Second-order bounds on the π population of C5 in indolizine

Indolizine, C₈H₇N, has the SMILES c1ccn2cccc2c1, whose order numbers its heavy atoms. It is held planar, with these (y, z) in Å: C1 (−0.73, −2.09), C2 (0.70, −2.07), C3 (1.37, −0.88), N4 (0.67, 0.31), C5 (1.14, 1.60), C6 (0.04, 2.45), C7 (−1.13, 1.67), C8 (−0.75, 0.33), C9 (−1.43, −0.92). Hydrogens lie on the outer bisectors, with C–H = 1.09 Å. Ĥ is the Coulomb Hamiltonian of 8 of its 10 valence π electrons (54 electrons in all are frozen) in 8 orbitals: π₂² π₃² π₄² π₅² of Hartree–Fock (RHF) in 6-31G, and the 4 virtual π combinations closest to the STO-3G space. Its rounded integrals define a finite-basis problem, not the continuum one. Energies are in Eh, with totals counted from E(RHF) = −361.302 Eh. The Fock levels are π₂ −0.446, π₃ −0.411 (20% each on C7 and C9), π₄ −0.313 (31% on C6), π₅ −0.254 (24% each on C5 and C7), π₆ 0.196 (27% each on C3 and C9), π₇ 0.237, π₈ 0.362 (35% on C6) and π₉ 0.437. Percentages are uncertified weights of orbitals on atoms and, below, of vectors in excitations i → a of the RHF determinant (only the largest are listed).

ψ is the lowest of 1764 ¹A′ states (in Cs), and A is the π population of C5, the number of electrons in its atomic orbital. Operators are projected on these states. Atomic orbitals are the valence STO-3G functions, projected on all valence π orbitals, inactive ones included, and Löwdin-orthogonalized. Enclose ⟨A⟩ in ψ with a width quadratic in the error of the trial states φ: the normalized Møller–Plesset wavefunctions through a given order. A sharp floor under the second level may be used. Bounds are rounded outwards. Widths are taken from the printed bounds; other table entries, intermediate steps and diagnostics use unrounded values.

As exceptions, shares of the width and ratios quoted in the text come from the printed numbers. The bound s on the sine of φ's angle to ψ is rounded up.

The one-electron matrix of A has the rounded eigenvalues 0 (×7), 0.884, and the frozen electrons add 0.232. Filling the unrounded ones from either end with 4 pairs gives A₋ = 0.23 ≤ A ≤ A₊ = 2. The second ¹A′ level (30% π₅ → π₆), rounded down, is β = 0.145. A verified Cholesky factorization of Ĥ − β plus a rank-one term proves that only ψ lies below it (this step needs the whole matrix, and is not timed below). Let E and a be the means in φ, r = (Ĥ − E)φ, σ = ‖r‖ and f = (A − a)φ. By Temple and Eckart, the sine of φ's angle to ψ is at most s = σ/√(σ² + (β − E)²).

For x ⊥ φ, subtracting [Ĥ, |x⟩⟨φ| − |φ⟩⟨x|] from A leaves ⟨A⟩ unchanged since ψ is an eigenstate (the hypervirial theorem). In φ, the mean becomes a′ = a − 2⟨r, x⟩ and the spread ρ = ‖f − Kx‖, where K is Ĥ − E projected off φ. Splitting ψ along and across φ then puts ⟨A⟩ between a′ ∓ 2sρ + s²(A∓ − a′ ∓ 2σ‖x‖), and solving Kx ≈ f removes the term linear in s.

Order 6 has E = −0.0848 and σ = 0.006081, so s = 0.006081/√(0.006081² + 0.2298²) ≈ 0.0265. It has a = 1.14213, ‖f‖ = 0.5442 and ⟨r, f⟩ = −3.50×10⁻⁵. On f, K has mean 0.44684 and root mean square 0.46375, so the best multiple is x = (0.44684/0.46375²) f = 2.08 f, with ρ = 0.5442×√(1 − (0.44684/0.46375)²) ≈ 0.146. With x minimizing ρ among m vectors f, Kf, …:
m | ms | ρ | ‖x‖ | a′ | 2sρ | lower | upper
0 | – | 0.544 | 0 | 1.14213 | 0.0288 | 1.112 | 1.172
1 | 9 | 0.146 | 1.13 | 1.14227 | 0.00771 | 1.133 | 1.151
2 | 29 | 0.0657 | 1.27 | 1.14227 | 0.00348 | 1.1381 | 1.1464
4 | 51 | 0.0189 | 1.33 | 1.14220 | 0.00100 | 1.1405 | 1.1439
8 | 77 | 0.00290 | 1.34 | 1.14216 | 0.000154 | 1.1413 | 1.1430
16 | 110 | 6.04×10⁻⁵ | 1.34 | 1.14216 | 3.19×10⁻⁶ | 1.1415 | 1.1428

At m = 16 the bounds are 1.14216 − 3.19×10⁻⁶ − 0.000700×(0.912 + 0.016) and 1.14216 + 3.19×10⁻⁶ + 0.000700×(0.858 + 0.016). The two terms in ρ are then 0.49% of the width, against 96% at m = 0. The last x is 36% π₅ → π₇, 21% π₅ → π₈ and 8.5% π₄ → π₈, and its largest contributions to a′ − a are 0.00023 (π₅ → π₇), 8.1×10⁻⁵ (π₄ → π₇) and 7.1×10⁻⁵ (π₄ → π₈).

Diagonalization gives 1.14216, from which these errors are counted. Each row uses the first m within 15% of its best width (before clipping to A's range), and the last column divides its width by 0.0148, the distance from RHF's 1.1570 to the uncertified true 1.1422 (A₋ or A₊ marks a bound no better than that):
φ | dimension | σ | s | error of a | of the last a′ | width at m = 0 | m used | lower | upper | relative width
RHF | 1 | 0.257 | 0.872 | 0.015 | −0.0043 | 1.8 | 2 | A₋ | A₊ | 120
order 1 | 153 | 0.109 | 0.454 | 0.014 | −0.00063 | 1.5 | 4 | 0.85 | 1.43 | 39
order 2 | 1195 | 0.0583 | 0.251 | 0.0088 | −0.00018 | 0.68 | 8 | 1.07 | 1.21 | 9.5
order 3 | 1747 | 0.0331 | 0.144 | 0.0045 | −1.6×10⁻⁵ | 0.37 | 8 | 1.120 | 1.163 | 2.9
order 4 | 1764 | 0.0189 | 0.0823 | 0.0018 | 1.1×10⁻⁵ | 0.20 | 8 | 1.135 | 1.149 | 0.95
order 6 | 1764 | 0.00608 | 0.0265 | −3.1×10⁻⁵ | 3.1×10⁻⁶ | 0.060 | 16 | 1.1415 | 1.1428 | 0.088
order 8 | 1764 | 0.00184 | 0.00801 | −0.00017 | 3.1×10⁻⁷ | 0.018 | 16 | 1.14209 | 1.14222 | 0.0088

From order 1 to order 8, s falls 57-fold, the plain width 83-fold and the corrected one 4500-fold. The RHF value, 1.157001, is first excluded by order 4, and order 8 proves that correlation in this space lowers ⟨A⟩ by 0.01478 to 0.01492. Of the uncertified shift, −0.0148, changes of occupation (chiefly π₃ −0.045, π₄ −0.060, π₅ −0.084, π₆ +0.087 and π₇ +0.071) supply −0.0079. The other −0.0069 is off-diagonal, A_pq times the density matrix, with its largest terms from π₅–π₇ (2×0.222×(−0.0301) ≈ −0.013) and π₄–π₇ (2×0.144×0.00747 ≈ 0.0022).